Densest packings on the bcc lattice that avoid given separations

The infinite bcc lattice consists of the integer points (x, y, z) with all three coordinates even or all odd, with metric R² = x² + y² + z². Each site has an occupation n = 0 or 1. Pairs fall into symmetry classes, and no two particles may form a pair of an excluded class.

class | R² | example | pairs per site
1 | 3 | (0,0,0) to (1,1,1) | 4
4 | 11 | (0,0,0) to (3,1,1) | 12
5 | 12 | (0,0,0) to (2,2,2) | 4
6 | 16 | (0,0,0) to (4,0,0) | 3
9 | 24 | (0,0,0) to (4,2,2) | 12

Bound the greatest density θ of this hard-core gas, over all configurations, when the excluded classes are {4, 5}, {1, 4, 5, 6} or {1, 4, 5, 6, 9}.

An inequality that holds in every state of a small cluster can be averaged over all the cluster's symmetry images. That makes it a linear constraint on θ = ⟨n⟩ in any configuration, periodic or not. Below, a, b, c, … are the values on a cluster's sites, in order, and brackets give the classes of their pairs.

Excluding {4, 5}.
On the pair a (0,0,0), b (3,1,1) [excluded], ⟨(1−a)(1−b)⟩ = 1 − 2θ ≥ 0. Hence θ ≤ 1/2.
On the triangle a (1,3,−1), b (0,0,0), c (3,1,1) [all pairs excluded], only one particle fits, so 1 − 3θ ≥ 0. Hence θ ≤ 1/3.
On a (−1,1,−1), b (1,1,−1), c (−2,0,0), d (2,0,0), e (0,2,0), f (−1,−1,1), g (1,−1,1), k (0,0,2), l (0,2,2), add these lines, whose means follow the arrows:
  2(e + k) − 2(c + d) − 3(a + b + f + g) − 4l → −16θ
  ac + bd + cf + dg − (ae + be + fk + gk) → 0, in a further class 1, with R² = 3
  2(ab + fg) − 2(el + kl) → 0, in a further class 2, with R² = 4
  2(af + bg) − (ce + ck + de + dk) → 0, in a further class 3, with R² = 8
Over 44 allowed states the least sum is −4, so 1 − 4θ ≥ 0. Hence θ ≤ 1/4.
With particles only where x + y + z ≡ 0 mod 4 (4-site cell, D0₃ order), θ = 1/4 is attained.

Excluding {1, 4, 5, 6}.
On a (1,1,−1), b (0,0,0), c (2,0,0), d (0,2,0), e (2,2,0), f (−1,−1,1), g (3,−1,1), k (1,1,1), l (−1,3,1), m (3,3,1), o (0,0,2), p (2,0,2), r (0,2,2), s (2,2,2), t (1,1,3), add:
  2k − (b + c + d + e + f + g + l + m + o + p + r + s) − 2(a + t) → −14θ
  bo + cp + dr + es − 2(ak + kt) → 0, in class 2
  be + cd + os + pr − (fk + gk + kl + km) → 0, in class 3
Over 110 allowed states the least sum is −2, so 1 − 7θ ≥ 0. Hence θ ≤ 1/7.
With particles only where x + y + z ≡ 0 mod 7 (7-site cell, space group R-3m), θ = 1/7 is attained.

Excluding {1, 4, 5, 6, 9}.
On a cluster of 23 sites, optimized weights (not listed), checked on all 434 allowed states, give 51 − 370θ ≥ 0. Hence θ ≤ 51/370.
With particles only at (−2,0,0), (0,0,0), with periods (2,0,−2), (3,3,3), (3,−3,3) (18-site cell, space group Cmcm), θ = 1/9, which is 89/3330 short.

excluded classes | sites in the largest cluster that the bound uses | upper bound | packing's density | gap relative to that density
{4, 5} | 9 | 1/4 | 1/4 | 0
{1, 4, 5, 6} | 15 | 1/7 | 1/7 | 0
{1, 4, 5, 6, 9} | 23 | 51/370 | 1/9 | 24%